Raising a lower bound a few pairs of Majorana operators at a time: the π electrons of the molecule O=C1NO1

The molecule CHNO₂ (SMILES O=C1NO1, with its heavy atoms numbered from the left). Bond lengths in Å: O1–C 1.17. We keep 4 electrons in 3 localized RHF/6-31G orbitals, and freeze the other 26. Filled in the mean field: 1 = p(O4), 2 = π(O1–C). Empty: 3 = π*(O1–C).

Let a_p and b_p remove an up and a down electron from orbital p, and E_pq = a_p†a_q + b_p†b_q. Then H = Σ h_pq E_pq + ½ Σ (pq|rs) (E_pq E_rs − δ_qr E_ps) is defined by these rounded integrals, with h_pq = h_qp and (pq|rs) = (qp|rs) = (rs|pq). Any others are set to zero. That can drop small repulsion integrals, apart from their mean field, which we add to h. With that and the rounding, this H is only a model of the active space. Energies are in millihartree.
h11 = −1887, h22 = −1737, h33 = −1360, h12 = −61, h13 = −26, h23 = 18
(11|11) = 749, (11|22) = 262, (11|33) = 356, (22|22) = 606, (22|33) = 521, (33|33) = 549
(12|12) = 7, (13|13) = 45, (23|23) = 152
(11|12) = 2, (11|13) = 110, (11|23) = −62, (22|12) = −12, (22|13) = −57, (22|23) = 99, (33|12) = 10, (33|13) = −45, (33|23) = −16
(12|13) = −5, (12|23) = −30, (13|23) = −4

Number the spin orbitals so that c_p = a_p and c_(p+3) = b_p. Take the Majorana operators x_j = c_j† + c_j and w_j = c_j† − c_j, the second without its usual factor of i, to keep everything real. They all anticommute, and x_j† = x_j, w_j† = −w_j, x_j² = 1 and w_j² = −1. The occupation of spin orbital j is (1 − x_j w_j)/2. Then H is the average of this sum and its image under the exchange of up and down, j ↔ j + 3:
−3471 + 920.5 x1w1 + 54 x1w2 + 35.5 x1w3 − 54 w1x2 − 35.5 w1x3 + 730.5 x2w2 + 307 x3w3 + 127.5 x1w1x2w2 − 28.5 x1w1x2w3 + 28.5 x1w1w2x3 + 155.5 x1w1x3w3 + 187.25 x1w1x4w4 + x1w2x4w4 + 55 x1w3x4w4 − w1x2x4w4 − 55 w1x3x4w4 + 131 x1w1x5w5 − 31 x1w1x5w6 + 31 x1w1w5x6 + 178 x1w1x6w6 − 13.5 x1x2w2w3 + 7 x1w2x3w3 + 1.75 x1w2x4w5 − 2.5 x1w3x4w5 − 3.5 x1w2w4x5 + 2.5 w1x3x4w5 − 6 x1w2x5w5 − 15 x1w2x5w6 + 15 x1w2w5x6 + 5 x1w2x6w6 + 11.25 x1w3x4w6 + 2.5 x1w3w4x5 − 22.5 x1w3w4x6 − 28.5 x1w3x5w5 − 2 x1w3x5w6 + 2 x1w3w5x6 − 22.5 x1w3x6w6 + 13.5 w1x2w2x3 − 7 w1x2x3w3 + 1.75 w1x2w4x5 − 2.5 w1x3w4x5 + 6 w1x2x5w5 + 15 w1x2x5w6 − 15 w1x2w5x6 − 5 w1x2x6w6 + 11.25 w1x3w4x6 + 28.5 w1x3x5w5 + 2 w1x3x5w6 − 2 w1x3w5x6 + 22.5 w1x3x6w6 + 184.5 x2w2x3w3 + 151.5 x2w2x5w5 + 49.5 x2w3x5w5 − 49.5 w2x3x5w5 + 260.5 x2w2x6w6 + 38 x2w3x5w6 − 76 x2w3w5x6 − 8 x2w3x6w6 + 38 w2x3w5x6 + 8 w2x3x6w6 + 137.25 x3w3x6w6

E₀ is the lowest energy of this finite-basis H for N↑ = 2 up and N↓ = 2 down electrons. ⟨H⟩ is linear in the moments, the expectation values of products of Majorana operators. As H is real, we can take the state to be real. Then products that are minus their own adjoint have moment zero, and so do those that change N↑ by an odd number. We also average the state over the exchange, so that images have the same moment. Minimizing ⟨H⟩ over all values of the moments that meet a chosen set of necessary conditions is a semidefinite program, and gives a lower bound (the moment or sum-of-squares hierarchy, or bootstrap).

The conditions that we impose are:
- Box bounds: every moment is within ±1.
- The square O†O has ⟨O†O⟩ ≥ 0 for every real combination O of the operators in a chosen basis, so that their moment matrix ⟨A†B⟩ is positive semidefinite. The basis can hold 1 and any product of two Majorana operators. The matrix has two blocks: mixed, for those that change N↑ by one, and same-spin, for the others. A moment enters the program when it first appears in H or in a condition, so a larger basis can bring new unknowns. So we test a candidate on the known part of its matrix, leaving out the operators whose products with it are new moments.
- Sum rules: ⟨(2N↑ − 4)P⟩ = ⟨(2N↓ − 4)P⟩ = 0 for every operator P that the basis can hold, where 2N↑ = 3 − x1w1 − x2w2 − x3w3 and 2N↓ = 3 − x4w4 − x5w5 − x6w6.

This H is small enough to diagonalize, so we do that first. To make a trial state, we take the main kets of the exact lowest state, and optimize and round their amplitudes. This trial state, which we don't normalize, gives an upper bound. Its kets give the occupations of the spin orbitals, whose creators stand in that order.
ψ = 500|110110⟩ − 78|101101⟩ − 14|011011⟩ − 13|101110⟩ − 13|110101⟩ − 7|011101⟩ − 7|101011⟩
Its energy is U ≈ −4883.888, and its correlation energy, counted from its first ket, is 25. By the gap we mean U minus the lower bound, and by a gain or loss a rise or fall of the lower bound. We also use E₀ to judge our progress and decide when to stop.

We start with these operators in the basis:
Block same-spin: all but x4x5, x4w5, x4x6, x4w6, w4x5, w4w5, w4x6, w4w6, x5x6, x5w6, w5x6 and w5w6
The bound is then −5141.0.

At each step we look for single operators or small groups that would rule out the current minimizer, and shortlist them, mainly by cheap estimates that use ψ. We try each candidate by solving again, and keep the one that raises the bound most per operator. Those that we show or work through are picked afterwards: the winner, and a sample that favours large gains and violations. Choices are made before rounding, and ties or very near ties are broken arbitrarily. Gains, losses and computed bounds follow from the rounded gaps, so a very small gain or loss shows as zero. Moments, matrix entries, weights and other diagnostics are each rounded from unrounded values, so they can disagree in the last digits, or show as zero when small. Numbers are computed in floating point unless they are called proved. Proved bounds are rounded outwards, and the windows between them come from the printed numbers, as do percentages. By the minimizer we mean the optimal moments, taken near their analytic centre if they aren't unique.

The dual solution is a certificate: it writes ⟨H⟩ as the bound plus nonnegative terms, such as weighted squares. A term's slack is its value in ψ, so the slacks add up to the gap and show where the bound, or ψ, falls short. In a tight certificate, an operator's square can therefore have a large weight only if the operator nearly annihilates ψ. A certificate's split into squares isn't unique, so squares that we quote in different places can come from different splits. In tables, O combines the new operators, and perhaps some already in the basis, so that its square has a negative average at the minimizer.

Step 1. The gap is 257.1. We try 22 candidates, and show 7.
The off-diagonal moments that lower the minimizer's energy most, relative to ψ, are ⟨x2w3w5x6⟩ = 1 (0.30 in ψ; coefficient −76 in ⟨H⟩, counting every term with this moment), ⟨x2w3x5w6⟩ = −1 (−0.30 in ψ; coefficient 38 in ⟨H⟩), ⟨w2x3w5x6⟩ = −1 (−0.30 in ψ; coefficient 38 in ⟨H⟩) and ⟨x1w3w4x6⟩ = 1 (0.05 in ψ; coefficient −22.5 in ⟨H⟩).
add | O | ⟨O†O⟩ | in ψ | gain
x4w6 | x1w2 − w1x2 − x4w6 | −3.0 | 1.1 | 39.6
w4x6 | x1w2 − w1x2 + w4x6 | −3.0 | 1.1 | 39.6
x5w6 | x1w2 − w1x2 − x5w6 | −3.0 | 1.1 | 130.5
w5x6 | x1w2 − w1x2 + w5x6 | −3.0 | 1.1 | 130.5
x1x4, x1w4, w3x5 | x1w4 + 0.7 x1x4 − 0.7 w3x5 | −0.82 | 0.58 | 2.4
x1w4, w1w4, w2x6 | x1w4 + 0.7 w1w4 − 0.7 w2x6 | −0.82 | 0.58 | 2.4
x1x5, x1w5, w2w4 | x1x5 + 0.7 x1w5 + 0.7 w2w4 | −0.82 | 0.66 | 3.4
We keep x5w6. The new certificate has x5w6 in the square of w2x3 + 0.97 x2x3 − 0.71 x2w2 − 0.44 x5w6 + …, with weight 87, and its cross terms with x5w6 supply all of the coefficient −76 of ⟨x2w3w5x6⟩ in ⟨H⟩.

Step 2. The gap is 126.6. We try 22 candidates, and show 9.
Terms with most slack, taking at most one from each block: 38(1 + ⟨w2x3w5x6⟩) has 27; 23(1 − ⟨x1w3w4x6⟩) has 21; 15(1 + ⟨x1w2w5x6⟩) has 15.
Off the diagonal, the energy is lowered most by ⟨w2x3w5x6⟩ = −1 (−0.30 in ψ; coefficient 38 in ⟨H⟩), ⟨x1w3w4x6⟩ = 1 (0.05 in ψ; coefficient −22.5 in ⟨H⟩), ⟨x1w2w5x6⟩ = −1 (0.00 in ψ; coefficient 15 in ⟨H⟩) and ⟨w1x2w5x6⟩ = 1 (0.00 in ψ; coefficient −15 in ⟨H⟩).
The minimizer has ⟨x1w2w4x5⟩ = 1 (−0.01 in ψ; coefficient −3.5 in ⟨H⟩) and ⟨x1w1⟩ = −1.00. For O = x2x4 + 0.7 w1w5 + 0.7 x2w4,
⟨O†O⟩ = 1.98 − 1.4⟨x1w2w4x5⟩ + 1.4⟨x1w1⟩ = 1.98 − 1.40 − 1.40 = −0.82, against 0.60 in ψ.
Adding w1w5, x2x4 and x2w4 would constrain ⟨x1w2w4x5⟩, whose box-bound term has slack 4. They gain 3.2.
Other candidates:
add | O | ⟨O†O⟩ | in ψ | gain
x4w5 | x1w2 − w1x2 + x4w5 | −2.9 | 1.1 | 24.9
x4w5, x4w6, w4x6 | x1w2 − w1x2 + 0.7 x4w5 − 0.5 x4w6 + 0.5 w4x6 | −5.3 | 1.6 | 73.6
x4w6, w4x5, w4x6 | x1w2 − w1x2 − 0.7 w4x5 − 0.5 x4w6 + 0.5 w4x6 | −5.3 | 1.6 | 73.4
w4x5 | x1w2 − w1x2 − w4x5 | −2.9 | 1.1 | 24.9
w4x6 | x1w2 − w1x2 + w4x6 | −2.9 | 1.1 | 37.4
w5x6 | x1w2 − w1x2 + w5x6 | −2.9 | 1.1 | 59.0
x1w4, w1w4, w2x5 | x1w4 + 0.7 w1w4 + 0.7 w2x5 | −0.81 | 0.60 | 3.2
w1x4, w1w4, x2w5 | w1x4 + 0.7 w1w4 + 0.7 x2w5 | −0.81 | 0.60 | 3.2
We keep w5x6.

Step 3. The gap is 67.6. We try 22 candidates, and show 8.
Terms with most slack: 23(1 − ⟨x1w3w4x6⟩) has 21; 11(1 + ⟨x1w3x4w6⟩) has 11; 11(1 + ⟨w1x3w4x6⟩) has 11.
Off the diagonal, the energy is lowered most by ⟨x1w3w4x6⟩ = 1 (0.05 in ψ; coefficient −22.5 in ⟨H⟩), ⟨x1w3x4w6⟩ = −1 (−0.05 in ψ; coefficient 11.25 in ⟨H⟩) and ⟨w1x3w4x6⟩ = −1 (−0.05 in ψ; coefficient 11.25 in ⟨H⟩).
The minimizer has ⟨x1w2w4x5⟩ = 1 (−0.01 in ψ; coefficient −3.5 in ⟨H⟩) and ⟨x1w1⟩ = −0.99. For O = x1x5 + 0.7 w1x5 + 0.7 w2w4,
⟨O†O⟩ = 1.98 + 1.4⟨x1w1⟩ − 1.4⟨x1w2w4x5⟩ = 1.98 − 1.39 − 1.40 = −0.81, against 0.60 in ψ.
Adding x1x5, w1x5 and w2w4 would constrain ⟨x1w2w4x5⟩, whose box-bound term has slack 4. They gain 3.0.
Other candidates:
add | O | ⟨O†O⟩ | in ψ | gain
x4w5, x4w6, w4x6 | x1w2 − w1x2 + 0.7 x4w5 + 0.6 w4x6 − 0.5 x4w6 | −5.4 | 1.8 | 55.2
x4w5, w4x5 | x1w2 − w1x2 + x4w5 − w4x5 | −7.7 | 0.28 | 17.2
x4w6 | x1w2 − w1x2 − x4w6 | −2.8 | 1.1 | 35.5
w4x5 | x1w2 − w1x2 − w4x5 | −2.8 | 1.1 | 10.0
w4x6 | x1w2 − w1x2 + w4x6 | −2.8 | 1.1 | 35.5
w1x4, w1w4, x2w5 | w1x4 + 0.7 w1w4 + 0.7 x2w5 | −0.81 | 0.60 | 3.0
w1w5, x2x4, x2w4 | x2x4 + 0.7 w1w5 + 0.7 x2w4 | −0.81 | 0.60 | 3.0
We keep x4w6.

Step 4. The gap is 32.1. We try 22 candidates, and show 9.
Terms with most slack: 11(1 + ⟨w1x3w4x6⟩) has 11; the square of x2w2 + 0.91 x5w5 − 0.83 w2x3 + 0.87 + … with weight 59 has 6.
(a) The minimizer has ⟨w1x3x4w5⟩ = −1 (0.00 in ψ; coefficient 2.5 in ⟨H⟩), ⟨w1x3w4x5⟩ = 1 (0.00 in ψ; coefficient −2.5 in ⟨H⟩) and ⟨x1w1x2w2⟩ = 0.91. For O = x1w2 − w1x2 + w4x6,
⟨O†O⟩ = 3 − 2⟨x1w1x2w2⟩ + 2⟨w1x3x4w5⟩ − 2⟨w1x3w4x5⟩ = 3.00 − 1.82 − 2.00 − 2.00 = −2.82, against 1.1 in ψ.
Adding w4x6 would constrain ⟨w1x3w4x6⟩, ⟨w1x3x4w5⟩ and ⟨w1x3w4x5⟩, whose box-bound terms have slack 10.6 + 2.5 + 2.5 = 15.6. It gains 13.7.
(b) The minimizer has ⟨x1w2w4x5⟩ = 1 (−0.01 in ψ; coefficient −3.5 in ⟨H⟩) and ⟨x1w1⟩ = −0.98. For O = x1w4 + 0.7 x1x4 + 0.7 w2x5,
⟨O†O⟩ = 1.98 + 1.4⟨x1w1⟩ − 1.4⟨x1w2w4x5⟩ = 1.98 − 1.37 − 1.40 = −0.79, against 0.60 in ψ.
Adding x1x4, x1w4 and w2x5 would constrain ⟨x1w2w4x5⟩, whose box-bound term has slack 3.5. They gain 2.7.
Gains from other candidates: x4w5, w4x5 and w4x6 → 22.4; w4x5 → 8.1; x1w4, w1w4 and w2x6 → 1.9; x1x5, w1x5 and w2w4 → 2.7; x1x5, w2x4 and w2w4 → 2.7; x1w5, w1w5 and x2x4 → 2.7; x1x6, w1x6 and w2w4 → 1.9.
We keep w4x6.

Step 5. The gap is 18.36. We try 23 candidates.
Terms with most slack: the square of x2w2 + 0.92 x5w5 + 0.61 x2w3 + 0.78 + … with weight 72 has 6.3; 3.5(1 − ⟨x1w2w4x5⟩) has 3.5.
Off the diagonal, the energy is lowered most by ⟨x1w3w4x6⟩ = 0.22 (0.05 in ψ; coefficient −22.5 in ⟨H⟩), ⟨x1w2w4x5⟩ = 1 (−0.01 in ψ; coefficient −3.5 in ⟨H⟩), ⟨x2w3w5x6⟩ = 0.34 (0.30 in ψ; coefficient −76 in ⟨H⟩) and ⟨x1w3x4w4⟩ = −0.04 (0.00 in ψ; coefficient 55 in ⟨H⟩).
As a check, we then solve for each operator not yet in block same-spin, with these gains: x4x5 → 0.00; x4w5 → 5.97; x4x6 → 0.39; w4x5 → 5.97; w4w5 → 0.00; w4w6 → 0.39; x5x6 → 0.95; w5w6 → 0.95.
The best of these is also the best of our candidates. We keep x4w5.

If a square averages to −v at the minimizer, forcing it up to zero should raise the bound by about kv²/2, where k is its stiffness. A new operator often gains more than that, since it allows other squares too. One extra solve gives the stiffness of every square: 1/k = gᵀ(∇²Φ)⁻¹g, where g is the gradient of that average with respect to the independent moments, and Φ = −μ Σ log det is the interior-point solver's barrier, summed over the blocks and scalar inequalities, at the central path's point with μ = gap/200. These estimates can be a poor guide, so we leave them out at steps where box bounds account for much of the gap.

Step 6. The gap is 12.39. We try 22 candidates, and show 9.
Terms with most slack: the square of x2w2 + 0.93 x5w5 − 0.7 w2x3 + 0.84 + … with weight 63 has 6.2; 1.8(1 + ⟨w1x2w4x5⟩) has 1.8.
Off the diagonal, the energy is lowered most by ⟨x2w3w5x6⟩ = 0.35 (0.30 in ψ; coefficient −76 in ⟨H⟩), ⟨x1w3w4x6⟩ = 0.21 (0.05 in ψ; coefficient −22.5 in ⟨H⟩) and ⟨x2w3x5w6⟩ = −0.35 (−0.30 in ψ; coefficient 38 in ⟨H⟩).
The minimizer has ⟨w1x2w4x5⟩ = −1 (0.01 in ψ; coefficient 1.75 in ⟨H⟩) and ⟨x2w2⟩ = −0.93. For O = x2w4 + 0.7 w1x5 + 0.7 w2w4,
⟨O†O⟩ = 1.98 + 1.4⟨w1x2w4x5⟩ + 1.4⟨x2w2⟩ = 1.98 − 1.40 − 1.30 = −0.72, against 0.66 in ψ.
Adding w1x5, x2w4 and w2w4 would give the enlarged matrix the lowest eigenvalue −0.37, whose eigenvector's square has stiffness 94, which suggests a gain of 6.4. They gain 1.10.
Other candidates:
add | lowest eigenvector of the enlarged matrix | eigenvalue −v | eigenvector's square in ψ | k | kv²/2 | gain
x4x6, w4w6 | 0.4 x4w6 − 0.4 w4x6 − 0.4 x4x6 + 0.4 w4w6 + … | −0.021 | 0.031 | 200 | 0.04 | 0.12
x4x6, w4w6, w5w6 | 0.4 w5w6 − 0.4 x1w2 + 0.4 w1x2 + 0.3 x4w6 + … | −0.034 | 0.021 | 150 | 0.09 | 0.24
x4x6, x5x6, w5w6 | 0.4 w5x6 + 0.4 x1w2 − 0.4 w1x2 − 0.3 x5w6 + … | −0.035 | 0.016 | 180 | 0.11 | 0.24
x4x6, w5w6 | 0.5 w5w6 − 0.4 x4x6 + 0.4 x5w6 − 0.3 x1w2 + … | −0.028 | 0.016 | 220 | 0.09 | 0.24
w4x5 | 0.7 w1x2 + 0.6 w4x5 − 0.3 x4w5 + 0.2 x1x2 + … | −0.62 | 0.14 | 34 | 6.5 | 2.66
x5x6 | 0.7 x5x6 + 0.5 w5x6 + 0.3 x1w2 − 0.3 w1x2 + … | −0.018 | 0.012 | 540 | 0.09 | 0.24
w1w4, x2x5, w2x5 | 0.7 x2x5 + 0.5 w1w4 + 0.5 w2x5 | −0.37 | 0.36 | 94 | 6.4 | 1.10
w1x5, x2x4, x2w4 | 0.7 x2w4 + 0.5 w1x5 + 0.5 x2x4 | −0.40 | 0.31 | 99 | 7.9 | 1.34
We keep w4x5.

Step 7. The gap is 9.73.
We find no single operator or small group that rules out the minimizer.
A larger group can help where its members can't. So when progress is slow, we may also add many of a block's operators at once, and repeatedly drop those that the certificate needs least. Of the groups along the way that are small enough for one step (never over 14) and keep over 15% of the gain that the pruning starts with, we take the one that gains most per operator. Blocks that lack fewer than four operators are left out. A dash means that the operators added gain too little to be worth pruning, or that pruning left no such group.
block | missing operators | gain from all | group left by pruning | its gain | per operator
same-spin | 6 | 0.00 | – | – | –
mixed | 36 | 9.72 | x2x5, x2w5, w2w5, w3x6 | 4.14 | 1.04
We keep x2x5, x2w5, w2w5 and w3x6.

Step 8. The gap is 5.59. We try 22 candidates, and show 6.
Terms with most slack: the square of x5w5 + 0.88 x2w2 + 0.87 x3w3 + 0.81 x6w6 + … with weight 76 has 3.8.
Off the diagonal, the energy is lowered most by ⟨x1w3w4x6⟩ = 0.22 (0.05 in ψ; coefficient −22.5 in ⟨H⟩), ⟨x2w3x5w5⟩ = −0.10 (−0.06 in ψ; coefficient 49.5 in ⟨H⟩), ⟨w2x3x5w5⟩ = 0.10 (0.06 in ψ; coefficient −49.5 in ⟨H⟩) and ⟨x1w3x4w6⟩ = −0.22 (−0.05 in ψ; coefficient 11.25 in ⟨H⟩).
add | eigenvector | −v | in ψ | k | kv²/2 | gain
x2x6, w2x6 | 0.7 x2w5 + 0.4 w2w5 + 0.3 w2x6 + 0.3 x2x6 + … | −0.019 | 0.0050 | 3500 | 0.63 | 1.25
x2x6, w2x6, w3w5 | 0.6 x2w5 + 0.5 w2x6 + 0.4 x2x6 + 0.4 w2w5 + … | −0.029 | 0.0005 | 1900 | 0.80 | 1.34
w2x6 | 0.8 x2w5 + 0.4 x2x5 + 0.4 w2w5 + 0.06 w2x6 + … | −0.0037 | 0.0018 | 71000 | 0.49 | 0.50
w2x6, x3x5, x3w5 | 0.7 x2w5 + 0.4 w2w5 + 0.4 x3x5 + 0.4 x3w5 + … | −0.011 | 0.0013 | 16000 | 1.0 | 1.26
w2w6 | 0.8 x2w5 + 0.4 x2x5 + 0.3 w2w5 + 0.04 w2w6 + … | −0.0015 | 0.0016 | 250000 | 0.28 | 0.21
w3x5 | 0.8 x2w5 + 0.4 w2w5 + 0.4 x2x5 + 0.06 w3x5 + … | −0.0037 | 0.0018 | 71000 | 0.49 | 0.50
We keep x2x6 and w2x6.

Step 9. The gap is 4.34. We try 22 candidates, and show 7.
The minimizer has ⟨x1w3w4x6⟩ = 0.22 (0.05 in ψ; coefficient −22.5 in ⟨H⟩), ⟨x1w1x4w4⟩ = 0.90 (1.00 in ψ) and ⟨x1w1⟩ = −0.974. For O = x1w4 + 0.5 x1x4 + 0.5 w1w4 + 0.2 w3x6,
⟨O†O⟩ = 1.54 + 2⟨x1w1⟩ − 0.4⟨x1w3w4x6⟩ + 0.5⟨x1w1x4w4⟩ = 1.540 − 1.948 − 0.088 + 0.450 = −0.046, against 0.022 in ψ.
Adding x1x4, x1w4 and w1w4 would bring in 4 new moments, and give eigenvalue −0.029 and stiffness 4200, so we expect 1.8. They gain 2.55, though none of them helps alone.
Gains from other candidates: x1w5, w1w5 and x3w5 → 0.11; x1w5, w1w5 and w3w5 → 0.11; x2w4, w2w4 and w2w6 → 0.21; x2w6 and w2w6 → 0.18; x3w5 → 0.09; w3w5 → 0.09.
We keep x1x4, x1w4 and w1w4. To see why x1x4 and x1w4 go together, note that x1x4|110110⟩ = −x1w4|110110⟩. So this ket of ψ is annihilated by x1x4 + x1w4. Its square averages to 0.004 in ψ, against 1.0 for x1x4 alone. The new certificate has x1x4 in the square of x1w4 + 0.5 w1w4 + 0.5 x1x4 + 0.12 w3x6 + …, with weight 136.

Step 10. The gap is 1.785. We try 30 candidates, and show 12.
The minimizer has ⟨w1x3x4w4⟩ = 0.0389 (0.00 in ψ; coefficient −55 in ⟨H⟩), ⟨x1w1⟩ = −0.9828 and ⟨w1x3⟩ = −0.0157. For O = x1w4 + x1x6 + w1w4 + w1x6,
⟨O†O⟩ = 4 − 4⟨w1x3⟩ + 4⟨x1w1⟩ − 4⟨w1x3x4w4⟩ = 4.000 + 0.063 − 3.931 − 0.156 = −0.024, against 0.0076 in ψ.
Adding x1x6 and w1x6 would bring in the new moment ⟨x1x2x5x6⟩, and give eigenvalue −0.014 and stiffness 7800, so we expect 0.76. They gain 1.204, and separately they gain 0.000 and 0.101.
Gains from other candidates: x4x5 → 0.198; x1w6, w3x4 and w3w4 → 1.307; w1x4 → 0.545; w1x4, w3x4 and w3w4 → 1.242; w1x6 → 0.101; w2x5 → 0.196; w2w6 → 0.080; x3w5 → 0.179; w3x4 → 0.097; w3x4 and w3w4 → 1.241; w3w5 → 0.152.
We keep w3x4 and w3w4.

Steps 11 to 14, showing only what we keep:
step | gap | add | O | ⟨O†O⟩ | in ψ | gain
11 | 0.544 | x2x4, w2w4 | x1w4 + w1w4 − 0.2 x2x4 − 0.2 x2x5 − 0.2 x2w5 + 0.2 w2w4 | −0.0016 | 0.0014 | 0.309
12 | 0.235 | w2x5 | x1x4 + x1w4 − 0.9 x2w5 + 0.9 w2x5 | −0.020 | 0.011 | 0.092
13 | 0.143 | w1x4 | w1x4 + 0.95 w1w4 + 0.93 x1x4 + 0.88 x1w4 − 0.32 x2x5 − 0.32 x2w5 | −0.0019 | 0.00035 | 0.076
14 | 0.067 | x1w6 | (no short one found with round coefficients and a sizeable violation) | – | – | 0.050

With 22 operators added, the bound is −4883.905 and the gap is 0.017. We stop here, because little is left to gain in this way.

Gains from completing one block: same-spin → 0.005; mixed → 0.009.
Putting every allowed operator into the basis would leave a gap of 0.008.

The sum-of-squares certificate for the conditions that we chose, rounded to rational numbers and verified in exact arithmetic, proves E₀ ≥ −4883.906. These are some of its main squares:
weight | operator | slack
230 | x2w5 + 0.69 w2w5 + 0.28 w3x6 + 0.23 x2x5 + … | 0.009
204 | x1w4 + 0.88 w1w4 + 0.32 x1x4 + 0.24 w3x4 + … | 0.004
45 | x1x2 + 0.97 w1x2 − 0.63 x2w2 + 0.5 x5w5 + … | 0.001
32 | w2x3 + 0.98 x2x3 + 0.94 x3w3 − 0.92 x6w6 + … | 0.001
22 | w3x4 + w3w4 + 0.92 w1x4 − 0.61 x2x5 + … | 0.003
Note that x2w5|110110⟩ = −w2w5|110110⟩. So this ket of ψ is annihilated by x2w5 + w2w5. Its square averages to 0.10 in ψ, against 1.0 for x2w5 alone.
Note that x1w4|110110⟩ = −w1w4|110110⟩. So this ket of ψ is annihilated by x1w4 + w1w4. Its square averages to 0.004 in ψ, against 1.0 for x1w4 alone.
Note that x1x2|110110⟩ = −w1x2|110110⟩. So this ket of ψ is annihilated by x1x2 + w1x2. Its square averages to 0.004 in ψ, against 1.0 for x1x2 alone.

With the trial state, we have proved −4883.906 ≤ E₀ ≤ −4883.888, a window of 0.018, or 0.072% of ψ's correlation energy. Our earlier diagonalization gave E₀ ≈ −4883.896, so the lower bound is off by 0.010 and the upper by 0.008.